Chiral Rabi model with a Stark term: which of two sectors lies lower

A doublet (σz = ±1, σ₊ = σ₋† = |↑⟩⟨↓|) couples to untruncated oscillators a and b. In units of a's quantum,
H = a†a + b†b + σz − 0.1σz a†a + 0.8(aσ₊ + a†σ₋) + 0.8(b†σ₊ + bσ₋).
E₁ is the lowest energy among the states that H connects to |0,0,↓⟩ (no quanta in a, none in b), and E₂ the same for |1,0,↑⟩. Enclose E₂ − E₁.

Bounds, which may include a small safety margin, are rounded outwards (lower ones down, upper ones up), and pivots are rounded down. Gaps come from the printed numbers.

First sector. aσ₊ annihilates |0,0,↓⟩, and b†σ₊ and a†σ₋ alternately generate |0,0,↓⟩, |0,1,↑⟩, |1,1,↓⟩, |1,2,↑⟩, |2,2,↓⟩, …. In this chain d(n) = ⟨n|H|n⟩ and β(n) = ⟨n−1|H|n⟩², counting sites from 0.
|j,j,↓⟩: d(2j) = j + j − 1 + 0.1j = 2.1j − 1, β(2j) = 0.64j.
|j,j+1,↑⟩: d(2j+1) = j + (j+1) + 1 − 0.1j = 1.9j + 2, β(2j+1) = 0.64(j+1).
Thus d = −1, 2, 1.1, 3.9, 3.2, 5.8, 5.3, 7.7, … and β = 0, 0.64, 0.64, 1.28, 1.28, 1.92, 1.92, 2.56, ….

Second sector. bσ₋ annihilates |1,0,↑⟩, and a†σ₋ and b†σ₊ alternately generate |1,0,↑⟩, |2,0,↓⟩, |2,1,↑⟩, |3,1,↓⟩, |3,2,↑⟩, ….
|j+1,j,↑⟩: d(2j) = (j+1) + j + 1 − 0.1(j+1) = 1.9j + 1.9, β(2j) = 0.64j.
|j+2,j,↓⟩: d(2j+1) = (j+2) + j − 1 + 0.1(j+2) = 2.1j + 1.2, β(2j+1) = 0.64(j+2).
Thus d = 1.9, 1.2, 3.8, 3.3, 5.7, 5.4, 7.6, 7.5, … and β = 0, 1.28, 0.64, 1.92, 1.28, 2.56, 1.92, 3.2, ….

In the first sector, ψ = (50, −14, 5, −1) has Σψ² = 2722 and Σdψ² = −2500 + 392 + 27.5 + 3.9 = −2076.6, and the links subtract 2(700√0.64 + 70√0.64 + 5√1.28) ≥ 1243.3, so ⟨H⟩ ≤ (−2076.6 − 1243.3)/2722 ≤ −1.219. For any weight q > 0, a link can lower the energy by at most qψ(n)² + (β/q)ψ(n−1)², by a completed square. So H ≥ diag R, with R(n) = d(n) − q(n) − β(n+1)/q(n+1) and q(0) = 0. In the second sector, q(2j) = 1.6j and q(2j+1) = 0.8(j+2) give
R(2j) = 1.9j + 1.9 − 1.6j − 0.8 = 0.3j + 1.1,
R(2j+1) = 2.1j + 1.2 − 0.8(j+2) − 0.4 = 1.3j − 0.8.
Beyond site 3, R(n) ≥ R(4) = 1.7 ≥ x = 0.215, so there the pivots of H − x, eliminated inwards by p(n) = d(n) − x − β(n+1)/p(n+1), are at least q(n). From q(4) = 3.2, rounding down:
p(3): 3.085 − 1.28/3.2 → 2.685
p(2): 3.585 − 1.92/2.685 → 2.869
p(1): 0.985 − 0.64/2.869 → 0.761
p(0): 1.685 − 1.28/0.761 → 0.003
All are positive, so E₂ ≥ 0.215 > −1.219 ≥ E₁.

Conversely, for E₂, ψ = (13, −20, 5, −2) has Σψ² = 598 and Σdψ² = 321.1 + 480 + 95 + 13.2 = 909.3, and the links subtract 2(260√1.28 + 100√0.64 + 10√1.92) ≥ 776.02, so ⟨H⟩ ≤ (909.3 − 776.02)/598 ≤ 0.223. For E₁, q(2j) = 1.6j and q(2j+1) = 1.6(j+1) give
R(2j) = 2.1j − 1 − 1.6j − 0.4 = 0.5j − 1.4,
R(2j+1) = 1.9j + 2 − 1.6(j+1) − 0.4 = 0.3j.
Beyond site 3, R(n) ≥ R(4) = −0.4 ≥ x = −1.222, and from q(4) = 3.2:
p(3): 5.122 − 1.28/3.2 → 4.722
p(2): 2.322 − 1.28/4.722 → 2.05
p(1): 3.222 − 0.64/2.05 → 2.909
p(0): 0.222 − 0.64/2.909 → 0.001
Hence 1.434 ≤ E₂ − E₁ ≤ 0.223 + 1.222 = 1.445.

With more digits, and the two gaps' sum relative to the splitting of about 1.44:
last site kept | E₁ | E₂ | both gaps/splitting | decided | time
1 | [−1.227, −1.199] | [0.09, 0.37] | 0.21 | yes | 6 ms
2 | [−1.2216, −1.2175] | [0.212, 0.247] | 0.027 | yes | 6 ms
3 | [−1.22011, −1.21987] | [0.2165, 0.2211] | 0.0034 | yes | 5 ms
4 | [−1.220054, −1.220036] | [0.21812, 0.21860] | 3.5e-4 | yes | 5 ms
5 | [−1.22004830, −1.22004757] | [0.218296, 0.218322] | 1.9e-5 | yes | 7 ms
So 1.438343 ≤ E₂ − E₁ ≤ 1.438371 from the last row, against 2.2 without the coupling. The last row's upper states have ⟨a†a⟩ ≈ 0.0112, ⟨b†b⟩ ≈ 0.0814 and ⟨σz⟩ ≈ −0.860, against ⟨a†a⟩ ≈ 1.72, ⟨b†b⟩ ≈ 0.0622 and ⟨σz⟩ ≈ −0.316 (uncertified).

With the couplings scaled by λ:
λ | E₂ − E₁
0.25 | [2.09, 2.10]
0.5 | [1.89, 1.90]
0.75 | [1.66, 1.67]
1 | [1.43, 1.44]
1.25 | [1.22, 1.23]
1.5 | [1.02, 1.03]
2 | [0.685, 0.686]